# Aronszajn's intermediate Hamiltonians, which keep a few squares of a positive perturbation: two Be–H σ bonds and one empty orbital of beryllium dihydride with its H2–Be–H3 angle at 95°

Beryllium dihydride (BeH₂, SMILES [BeH2]), with its H2–Be–H3 angle set to 95°. Bond lengths in Å: Be–H2, Be–H3 1.28. We keep 4 electrons in 5 delocalized RHF/def2-SVP orbitals, named by their main parts, and freeze the other 2. Filled in the mean field: 1 = σ(Be–H2) + σ(Be–H3), 2 = σ(Be–H2) − σ(Be–H3). Empty: 3 = sp(Be), 4 = σ*(Be–H2) − σ*(Be–H3), 5 = σ*(Be–H2) + σ*(Be–H3). The exchange integrals (pq|pq) listed below are rounded up, to keep the repulsion positive.

H = Σ h_pq E_pq + ½ Σ (pq|rs) (E_pq E_rs − δ_qr E_ps), where E_pq = a†_p↑ a_q↑ + a†_p↓ a_q↓. It is defined by these rounded integrals, in units of 5 millihartree, with h_pq = h_qp and (pq|rs) = (qp|rs) = (rs|pq). Any others are zero.
h11 = −332, h22 = −297, h33 = −224, h44 = −186, h55 = −161, h13 = 19, h15 = 4, h24 = 23, h35 = −7
(11|11) = 89, (11|22) = 84, (11|33) = 60, (11|44) = 77, (11|55) = 87, (22|22) = 83, (22|33) = 60, (22|44) = 77, (22|55) = 82, (33|33) = 81, (33|44) = 66, (33|55) = 59, (44|44) = 77, (44|55) = 77, (55|55) = 90
(12|12) = 28, (13|13) = 7, (14|14) = 11, (15|15) = 13, (23|23) = 4, (24|24) = 16, (25|25) = 13, (34|34) = 10, (35|35) = 3, (45|45) = 18
(11|13) = −9, (11|15) = −4, (11|24) = −12, (11|35) = 3, (22|13) = −6, (22|15) = −7, (22|24) = −10, (22|35) = 4, (33|13) = 6, (33|15) = 3, (33|24) = 8, (33|35) = −3, (44|13) = −3, (44|15) = −6, (44|24) = −5, (44|35) = 3, (55|13) = −9, (55|15) = −6, (55|24) = −14, (55|35) = 4
(12|14) = −11, (12|23) = −2, (12|25) = −15, (12|34) = 12, (12|45) = 20, (13|15) = 3, (13|24) = 8, (13|35) = −1, (14|23) = 5, (14|25) = 10, (14|34) = −2, (14|45) = −11, (15|24) = 10, (15|35) = −4, (23|25) = 3, (23|34) = 2, (23|45) = −3, (24|35) = −3, (25|34) = −5, (25|45) = −14, (34|45) = 8

Proved bounds are rounded outwards, and the gaps between them come from the printed numbers. Means, estimates and other approximate numbers below are rounded one at a time, so a list of them can miss its exact total in the last digit, and one that shows as zero may just be small.

Let E be the lowest energy of 4 electrons in a singlet. The plan is to write H = B + V, where B's spectrum is known and V is positive, and then to keep just enough of V. We use the whole space to decide what to keep. But the proof needs V's action on only a few states, so it also works when there are infinitely many, provided that B has only finitely many levels, and no continuum, below E. Write n1 = E_11, T12 = E_12 + E_21 and so on.

## A trial state

H is small enough to diagonalize numerically, so we use the ground state and its energy to choose a short trial state, allowing up to nine configurations and 30 determinants in all. For an upper bound, mix these configurations, where |20↑0↓⟩ means a†_1↑ a†_1↓ a†_3↑ a†_5↓ acting on the vacuum, and so on:
φ1 = |22000⟩
φ2 = |↑↓0↑↓⟩ − |↑↓0↓↑⟩ − |↓↑0↑↓⟩ + |↓↑0↓↑⟩
φ3 = |20020⟩
φ4 = |↑↑↓↓0⟩ + |↑↓↑↓0⟩ − 2|↑↓↓↑0⟩ − 2|↓↑↑↓0⟩ + |↓↑↓↑0⟩ + |↓↓↑↑0⟩
φ5 = |02002⟩
φ6 = |20002⟩
φ7 = |02020⟩
φ8 = |02200⟩
φ9 = |20↑0↓⟩ − |20↓0↑⟩
The determinant |22000⟩ has the energy −2·332 − 2·297 + 89 + 83 + 4·84 − 2·28 = −806. By the Slater–Condon rules, the lower triangle of ⟨φi|H + 806|φj⟩ is
φ1: 0
φ2: −40, 1334
φ3: 16, 60, 222
φ4: −48, 48, 24, 2478
φ5: 13, 60, 0, 0, 365
φ6: 13, 60, 18, 0, 28, 321
φ7: 11, 60, 28, 72, 18, 0, 276
φ8: 7, 0, 0, 24, 3, 0, 10, 160
φ9: 6, 38, 16, 120, 0, 0, 0, 0, 364
Take ψ = 500 φ1 + 19 φ2 − 36 φ3 + 11 φ4 − 18 φ5 − 20 φ6 − 21 φ7 − 21 φ8 − 12 φ9. Then ⟨ψ|H + 806|ψ⟩ = −1429492 and ⟨ψ|ψ⟩ = 256086, so E ≤ −806 − 1429492/256086 ≤ −811.58.

## Choosing the solvable part

Taking V to be the whole repulsion would leave a lowest energy of about −1274, which is far too low. So put only the repulsion of the density's fluctuation into V. That is ½ Σ (pq|rs) δE_pq δE_rs, with each δE measured from its mean in φ1, and an exact Cholesky factorization shows that it is a sum of squares. What it leaves of H is
−680 − 60 n1 − 35 n2 − 36.5 n3 + 56 n4 + 108.5 n5 − 5.5 T13 + 0.5 T15 − 2 T24 − 0.5 T35
Squaring a_p ± a_q and its adjoint bounds each ±T_pq by n_p + n_q, by 4 − n_p − n_q, and so by 2. Use the first if φ1 has fewer than two electrons in p and q, the second if it has more, and otherwise 2. Putting those squares into V too leaves
B = −696 − 60 n1 − 35 n2 − 37 n3 + 56 n4 + 108 n5

From here on, measure energies from −806, so that the upper bound from ψ is −5.58. With the occupations written in a row, the lowest of B's 50 singlet levels are
−84 for 20200, −82 for 21100, −80 for 22000, −59 for 11200, −57 for 12100, −34 for 02200, 9 for 20110, 11 for 21010, 32 for 10210
Each square that we keep will have rank one, so adding it to B can lift only one level past a given energy. So a tight bound needs a square for each level of B below E. If no level lies between E and the energy of ψ, that is six squares.

## Keeping one square

Since V = H − B is positive, the Cauchy–Schwarz inequality gives V ≥ V|ψ⟩⟨ψ|V/⟨ψ|V|ψ⟩. More generally, for several states u,
V ≥ Σ V|u_j⟩ (S⁻¹)_jk ⟨u_k|V, with S_jk = ⟨u_j|V|u_k⟩,
because the difference is (1 − R)† V (1 − R), for R = Σ |u_j⟩ (S⁻¹)_jk ⟨u_k|V. Call B plus the right-hand side H′. It acts on each u just as H does, so it is best to start with a good trial state.
For the normalized ψ, V has a mean of about 69.9, and Vψ has a length of about 77.2, with 91% of its weight on 22000 and 3.2% on 11011, leaving out any smaller parts.

The lowest levels of H′ are now about −83.99, −82.00 and −59.00. In its lowest state, the part of V that has been left out has a mean of about 173.37.

## The second square

Let w be the lowest state of H′, normalized, and V′ the part of V that is left out. Adding a state χ to the u raises the energy of w by ⟨χ|V′|w⟩²/⟨χ|V′|χ⟩, but the lowest level can't rise past the present second one. For each new square, we evaluate that formula for every configuration of up to six determinants that the u don't already span. The leading candidates are those in the top three, either by that formula or by their weight in w. Here are the leading candidates out of 50 configurations, with computed values.

|22000⟩: weight 0.002 in w, raises its energy by 0.01, new lowest level −83.98
|20200⟩: weight 0.998 in w, raises its energy by 173.37, new lowest level −82.00
|↑2↓00⟩ − |↓2↑00⟩: weight 0.000 in w, raises its energy by 0.07, new lowest level −83.98
|↑↓↑↓0⟩ − |↑↓↓↑0⟩ − |↓↑↑↓0⟩ + |↓↑↓↑0⟩: weight 0.000 in w, raises its energy by 2.19, new lowest level −83.19
|02200⟩: weight 0.000 in w, raises its energy by 3.94, new lowest level −83.22

Take χ1 = |20200⟩. For the normalized χ1, V has a mean of about 174.0, and Vχ1 has a length of about 180.0, with 93% of its weight on 20200 and 2.4% on 02200, leaving out any smaller parts.

The lowest levels of H′ are now about −82.00, −59.00 and −57.05. In its lowest state, the part of V that has been left out has a mean of about 109.00.

## The third square

|22000⟩: weight 0.000 in w, raises its energy by 0.00, new lowest level −82.00
|2↑↓00⟩ − |2↓↑00⟩: weight 1.000 in w, raises its energy by 109.00, new lowest level −59.48
|2↑0↓0⟩ − |2↓0↑0⟩: weight 0.000 in w, raises its energy by 0.00, new lowest level −82.00
|20↑↓0⟩ − |20↓↑0⟩: weight 0.000 in w, raises its energy by 2.78, new lowest level −81.00
|↑↓↑0↓⟩ − |↑↓↓0↑⟩ − |↓↑↑0↓⟩ + |↓↑↓0↑⟩: weight 0.000 in w, raises its energy by 2.08, new lowest level −80.97

Take χ2 = |2↑↓00⟩ − |2↓↑00⟩. For the normalized χ2, V has a mean of about 109.0, and Vχ2 has a length of about 116.3, with 88% of its weight on 21100, 3.0% on 20110 and 2.4% on 11101, leaving out any smaller parts.

The lowest levels of H′ are now about −59.48, −57.05 and −35.87. In its lowest state, the part of V that has been left out has a mean of about 201.93.

## The fourth square

|20↑↓0⟩ − |20↓↑0⟩: weight 0.000 in w, raises its energy by 2.06, new lowest level −58.85
|↑↓200⟩ − |↓↑200⟩: weight 0.973 in w, raises its energy by 201.91, new lowest level −57.05
|↑↓↑0↓⟩ − |↑↓↓0↑⟩ − |↓↑↑0↓⟩ + |↓↑↓0↑⟩: weight 0.000 in w, raises its energy by 0.72, new lowest level −59.15
|02↑↓0⟩ − |02↓↑0⟩: weight 0.000 in w, raises its energy by 2.45, new lowest level −58.49

Take χ3 = |↑↓200⟩ − |↓↑200⟩. For the normalized χ3, V has a mean of about 210.0, and Vχ3 has a length of about 214.2, with 96% of its weight on 11200, leaving out any smaller parts.

The lowest levels of H′ are now about −57.05, −35.87 and −6.33. In its lowest state, the part of V that has been left out has a mean of about 118.92.

## The fifth square

|22000⟩: weight 0.003 in w, raises its energy by 2.82, new lowest level −56.12
|↑2↓00⟩ − |↓2↑00⟩: weight 0.997 in w, raises its energy by 118.91, new lowest level −36.46
|↑↓↑↓0⟩ − |↑↓↓↑0⟩ − |↓↑↑↓0⟩ + |↓↑↓↑0⟩: weight 0.000 in w, raises its energy by 3.30, new lowest level −55.98
|02200⟩: weight 0.000 in w, raises its energy by 2.58, new lowest level −56.79

Take χ4 = |↑2↓00⟩ − |↓2↑00⟩. For the normalized χ4, V has a mean of about 119.0, and Vχ4 has a length of about 128.0, with 86% of its weight on 12100, 3.8% on 11110, 2.7% on 02200 and 1.6% on 10120, leaving out any smaller parts.

The lowest levels of H′ are now about −36.46, −6.66 and −5.52. In its lowest state, the part of V that has been left out has a mean of about 170.03.

## The sixth square

|22000⟩: weight 0.002 in w, raises its energy by 20.96, new lowest level −26.79
|↑↓↑↓0⟩ − |↑↓↓↑0⟩ − |↓↑↑↓0⟩ + |↓↑↓↑0⟩: weight 0.000 in w, raises its energy by 1.70, new lowest level −35.99
|02200⟩: weight 0.913 in w, raises its energy by 170.00, new lowest level −6.66
|0↑2↓0⟩ − |0↓2↑0⟩: weight 0.000 in w, raises its energy by 5.76, new lowest level −34.88

Take χ5 = |02200⟩. For the normalized χ5, V has a mean of about 194.0, and Vχ5 has a length of about 204.8, with 90% of its weight on 02200, 3.5% on 01210 and 1.9% on 20200, leaving out any smaller parts.

The lowest levels of H′ are now about −6.66, −5.52 and 10.61. In its lowest state, the part of V that has been left out has a mean of about 1.87.
The best of the leading candidates for a seventh square, |↑↓↑↓0⟩ − |↑↓↓↑0⟩ − |↓↑↑↓0⟩ + |↓↑↓↑0⟩, would raise the lowest level only to about −6.56, so stop here.

## Proving the bound

Completing squares in two different orders shows that the number of levels of H′ below L is the number of levels of B below L, less the number of negative eigenvalues of the Weinstein–Aronszajn matrix
W_jk = S_jk + ⟨u_j|V (B − L)⁻¹ V|u_k⟩.
Take L = −6.67, which has six levels of B below it. With the states as written, and not normalized, the lower triangle of W is about
ψ: −162558
χ1: −4054, −226.5
χ2: 0, 0, −36.34
χ3: 0, 0, 177.8, −1207
χ4: 3731, −68.73, 0, 0, −305.8
χ5: −2259, −240.7, 0, 0, −255.7, −1160
Gaussian elimination in exact arithmetic, on the unrounded matrix, gives pivots of about −162558, −125, −36, −337, −11 and −436, of which six are negative. So H′ has no level below L, and E ≥ −806 − 6.67 = −812.67.

## Result

So −812.67 ≤ E ≤ −811.58 is proved for this Hamiltonian. The window is 1.09 wide (about 5.5 millihartree), against the 5.58 by which the upper bound lies below the mean-field determinant. Diagonalizing in floating point gives E ≈ −812.16, which isn't part of the proof.

# The same method for two Be–H σ bonds and one empty orbital of beryllium dihydride with its H2–Be–H3 angle at 155°

Beryllium dihydride (BeH₂, SMILES [BeH2]), with its H2–Be–H3 angle set to 155°. Bond lengths in Å: Be–H2, Be–H3 1.28. We keep 4 electrons in 5 delocalized RHF/def2-SVP orbitals, named by their main parts, and freeze the other 2. Filled in the mean field: 1 = σ(Be–H2) + σ(Be–H3), 2 = σ(Be–H2) − σ(Be–H3). Empty: 3 = p(Be), 4 = σ*(Be–H2) + σ*(Be–H3), 5 = σ*(Be–H2) − σ*(Be–H3). The exchange integrals (pq|pq) listed below are rounded up, to keep the repulsion positive.

H = Σ h_pq E_pq + ½ Σ (pq|rs) (E_pq E_rs − δ_qr E_ps), where E_pq = a†_p↑ a_q↑ + a†_p↓ a_q↓. It is defined by these rounded integrals, in units of 5 millihartree, with h_pq = h_qp and (pq|rs) = (qp|rs) = (rs|pq). Any others are zero.
h11 = −310, h22 = −305, h33 = −227, h44 = −198, h55 = −135, h13 = −8, h14 = 8, h25 = 11, h34 = −2
(11|11) = 79, (11|22) = 81, (11|33) = 65, (11|44) = 77, (11|55) = 79, (22|22) = 85, (22|33) = 64, (22|44) = 78, (22|55) = 83, (33|33) = 76, (33|44) = 63, (33|55) = 67, (44|44) = 79, (44|55) = 77, (55|55) = 85
(12|12) = 33, (13|13) = 9, (14|14) = 13, (15|15) = 11, (23|23) = 4, (24|24) = 15, (25|25) = 15, (34|34) = 7, (35|35) = 6, (45|45) = 23
(11|13) = 4, (11|14) = −6, (11|25) = −6, (11|34) = 1, (22|13) = 3, (22|14) = −10, (22|25) = −8, (22|34) = −1, (33|13) = −5, (33|14) = 5, (33|25) = 6, (33|34) = −3, (44|13) = 7, (44|14) = −5, (44|25) = −9, (44|34) = 3, (55|14) = −10, (55|25) = −8, (55|34) = −3
(12|15) = −10, (12|23) = 3, (12|24) = −18, (12|35) = −9, (12|45) = 25, (13|25) = −5, (13|34) = 6, (14|25) = 11, (14|34) = 4, (15|23) = −3, (15|24) = 11, (15|35) = 1, (15|45) = −11, (23|24) = −2, (23|35) = 2, (23|45) = 3, (24|35) = 4, (24|45) = −16, (25|34) = 1, (35|45) = −7

Let E be the lowest energy of 4 electrons in a singlet.

## A trial state

H is small enough to diagonalize numerically, so we use the ground state and its energy to choose a short trial state, allowing up to nine configurations and 30 determinants in all. For an upper bound, mix these configurations, where |20↑↓0⟩ means a†_1↑ a†_1↓ a†_3↑ a†_4↓ acting on the vacuum, and so on:
φ1 = |22000⟩
φ2 = |↑↓0↑↓⟩ − |↑↓0↓↑⟩ − |↓↑0↑↓⟩ + |↓↑0↓↑⟩
φ3 = |20020⟩
φ4 = |02020⟩
φ5 = |20002⟩
φ6 = |02200⟩
φ7 = |02002⟩
φ8 = |↑↑↓0↓⟩ + |↑↓↑0↓⟩ − 2|↑↓↓0↑⟩ − 2|↓↑↑0↓⟩ + |↓↑↓0↑⟩ + |↓↓↑0↑⟩
φ9 = |20↑↓0⟩ − |20↓↑0⟩
The determinant |22000⟩ has the energy −2·310 − 2·305 + 79 + 85 + 4·81 − 2·33 = −808. By the Slater–Condon rules, the lower triangle of ⟨φi|H + 808|φj⟩ is
φ1: 0
φ2: −44, 1456
φ3: 15, 78, 232
φ4: 13, 78, 33, 248
φ5: 15, 78, 23, 0, 376
φ6: 9, 0, 0, 7, 0, 153
φ7: 11, 78, 0, 23, 33, 6, 400
φ8: 30, −60, 0, 0, −24, −24, −54, 3438
φ9: −4, −30, 6, 0, −14, 0, 0, 150, 348
Take ψ = 100 φ1 + 4 φ2 − 7 φ3 − 5 φ4 − 4 φ5 − 6 φ6 − 3 φ7 − φ8 + 2 φ9. Then ⟨ψ|H + 808|ψ⟩ = −52870 and ⟨ψ|ψ⟩ = 10219, so E ≤ −808 − 52870/10219 ≤ −813.17.

## Choosing the solvable part

Taking V to be the whole repulsion would leave a lowest energy of about −1234, which is far too low. So put only the repulsion of the density's fluctuation into V. That is ½ Σ (pq|rs) δE_pq δE_rs, with each δE measured from its mean in φ1, and an exact Cholesky factorization shows that it is a sum of squares. What it leaves of H is
−652 − 62.5 n1 − 49 n2 − 20 n3 + 43.5 n4 + 119 n5 + 2.5 T13 − 7 T14 + 3 T25 + 2.5 T34
Squaring a_p ± a_q and its adjoint bounds each ±T_pq by n_p + n_q, by 4 − n_p − n_q, and so by 2. Use the first if φ1 has fewer than two electrons in p and q, the second if it has more, and otherwise 2. Putting those squares into V too leaves
B = −677 − 62.5 n1 − 49 n2 − 22.5 n3 + 41 n4 + 119 n5

From here on, measure energies from −808, so that the upper bound from ψ is −5.17. With the occupations written in a row, the lowest of B's 50 singlet levels are
−92 for 22000, −65.5 for 21100, −52 for 12100, −39 for 20200, −25.5 for 11200, −12 for 02200, −2 for 21010, 11.5 for 12010, 24.5 for 20110
Each square that we keep will have rank one, so adding it to B can lift only one level past a given energy. So a tight bound needs a square for each level of B below E. If no level lies between E and the energy of ψ, that is six squares.

## Keeping one square

For the normalized ψ, V has a mean of about 82.3, and Vψ has a length of about 88.7, with 94% of its weight on 22000 and 2.7% on 11011, leaving out any smaller parts.

The lowest levels of H′ are now about −65.50, −52.00 and −39.05. In its lowest state, the part of V that has been left out has a mean of about 118.50.

## The second square

Here are the leading candidates out of 50 configurations, with computed values.

|22000⟩: weight 0.000 in w, raises its energy by 0.00, new lowest level −65.50
|2↑↓00⟩ − |2↓↑00⟩: weight 1.000 in w, raises its energy by 118.50, new lowest level −52.00
|2↑0↓0⟩ − |2↓0↑0⟩: weight 0.000 in w, raises its energy by 0.07, new lowest level −65.48
|20↑0↓⟩ − |20↓0↑⟩: weight 0.000 in w, raises its energy by 2.01, new lowest level −64.50
|↑↓↑↓0⟩ − |↑↓↓↑0⟩ − |↓↑↑↓0⟩ + |↓↑↓↑0⟩: weight 0.000 in w, raises its energy by 4.28, new lowest level −63.99

Take χ1 = |2↑↓00⟩ − |2↓↑00⟩. For the normalized χ1, V has a mean of about 118.5, and Vχ1 has a length of about 126.7, with 87% of its weight on 21100, 5.5% on 11110, 1.8% on 20101 and 1.5% on 10111, leaving out any smaller parts.

The lowest levels of H′ are now about −52.00, −39.05 and −26.16. In its lowest state, the part of V that has been left out has a mean of about 124.99.

## The third square

|22000⟩: weight 0.000 in w, raises its energy by 0.63, new lowest level −51.77
|20200⟩: weight 0.000 in w, raises its energy by 0.11, new lowest level −51.99
|20↑↓0⟩ − |20↓↑0⟩: weight 0.000 in w, raises its energy by 2.17, new lowest level −51.31
|↑2↓00⟩ − |↓2↑00⟩: weight 1.000 in w, raises its energy by 124.99, new lowest level −39.07
|02↑↓0⟩ − |02↓↑0⟩: weight 0.000 in w, raises its energy by 2.04, new lowest level −51.21

Take χ2 = |↑2↓00⟩ − |↓2↑00⟩. For the normalized χ2, V has a mean of about 125.0, and Vχ2 has a length of about 132.6, with 89% of its weight on 12100, 1.8% on 20110, 1.8% on 11101 and 1.6% on 02110, leaving out any smaller parts.

The lowest levels of H′ are now about −39.07, −26.16 and −12.98. In its lowest state, the part of V that has been left out has a mean of about 168.99.

## The fourth square

|22000⟩: weight 0.003 in w, raises its energy by 1.69, new lowest level −38.53
|20200⟩: weight 0.996 in w, raises its energy by 168.99, new lowest level −26.16
|↑↓0↑↓⟩ − |↑↓0↓↑⟩ − |↓↑0↑↓⟩ + |↓↑0↓↑⟩: weight 0.000 in w, raises its energy by 0.00, new lowest level −39.07
|02200⟩: weight 0.000 in w, raises its energy by 6.29, new lowest level −38.22

Take χ3 = |20200⟩. For the normalized χ3, V has a mean of about 170.0, and Vχ3 has a length of about 176.0, with 93% of its weight on 20200 and 3.5% on 02200, leaving out any smaller parts.

The lowest levels of H′ are now about −26.16, −14.04 and −5.41. In its lowest state, the part of V that has been left out has a mean of about 192.80.

## The fifth square

|↑↓200⟩ − |↓↑200⟩: weight 0.973 in w, raises its energy by 192.70, new lowest level −14.04
|↑↓↑↓0⟩ − |↑↓↓↑0⟩ − |↓↑↑↓0⟩ + |↓↑↓↑0⟩: weight 0.001 in w, raises its energy by 0.24, new lowest level −26.10
2|↑↑↓↓0⟩ − |↑↓↑↓0⟩ − |↑↓↓↑0⟩ − |↓↑↑↓0⟩ − |↓↑↓↑0⟩ + 2|↓↓↑↑0⟩: weight 0.000 in w, raises its energy by 0.05, new lowest level −26.14
|02↑0↓⟩ − |02↓0↑⟩: weight 0.000 in w, raises its energy by 1.77, new lowest level −25.33
|002↑↓⟩ − |002↓↑⟩: weight 0.000 in w, raises its energy by 2.36, new lowest level −24.81

Take χ4 = |↑↓200⟩ − |↓↑200⟩. For the normalized χ4, V has a mean of about 199.5, and Vχ4 has a length of about 203.2, with 96% of its weight on 11200, leaving out any smaller parts.

The lowest levels of H′ are now about −14.04, −5.41 and −2.11. In its lowest state, the part of V that has been left out has a mean of about 144.02.

## The sixth square

|22000⟩: weight 0.036 in w, raises its energy by 34.19, new lowest level −5.54
|20↑↓0⟩ − |20↓↑0⟩: weight 0.001 in w, raises its energy by 0.03, new lowest level −14.04
|↑02↓0⟩ − |↓02↑0⟩: weight 0.000 in w, raises its energy by 3.69, new lowest level −12.99
|02200⟩: weight 0.891 in w, raises its energy by 143.82, new lowest level −5.56

Take χ5 = |02200⟩, which raises the energy of w the most, since we choose by that while the second level is below the upper bound. For the normalized χ5, V has a mean of about 165.0, and Vχ5 has a length of about 174.7, with 89% of its weight on 02200, 3.6% on 20200 and 2.1% on 10210, leaving out any smaller parts.

The lowest levels of H′ are now about −5.56, −2.11 and 11.56. In its lowest state, the part of V that has been left out has a mean of about 1.23.
The lowest level is now within about 12% of the upper bound, which is our rule for stopping.

## Proving the bound

Take L = −5.56, which has six levels of B below it. With the states as written, and not normalized, the lower triangle of W is about
ψ: −1874.8
χ1: 0, −187.42
χ2: −119.99, 0, −440.53
χ3: −440.03, 0, 142.95, −856.62
χ4: 0, −252.39, 0, 0, −3557.3
χ5: 1670.2, 0, 550.09, −983.80, 0, −4079.1
Gaussian elimination in exact arithmetic, on the unrounded matrix, gives pivots of about −1875, −187, −433, −686, −3217 and −35, of which six are negative. So H′ has no level below L, and E ≥ −808 − 5.56 = −813.56.

## Result

So −813.56 ≤ E ≤ −813.17 is proved for this Hamiltonian. The window is 0.39 wide (about 2.0 millihartree), against the 5.17 by which the upper bound lies below the mean-field determinant. Diagonalizing in floating point gives E ≈ −813.33, which isn't part of the proof.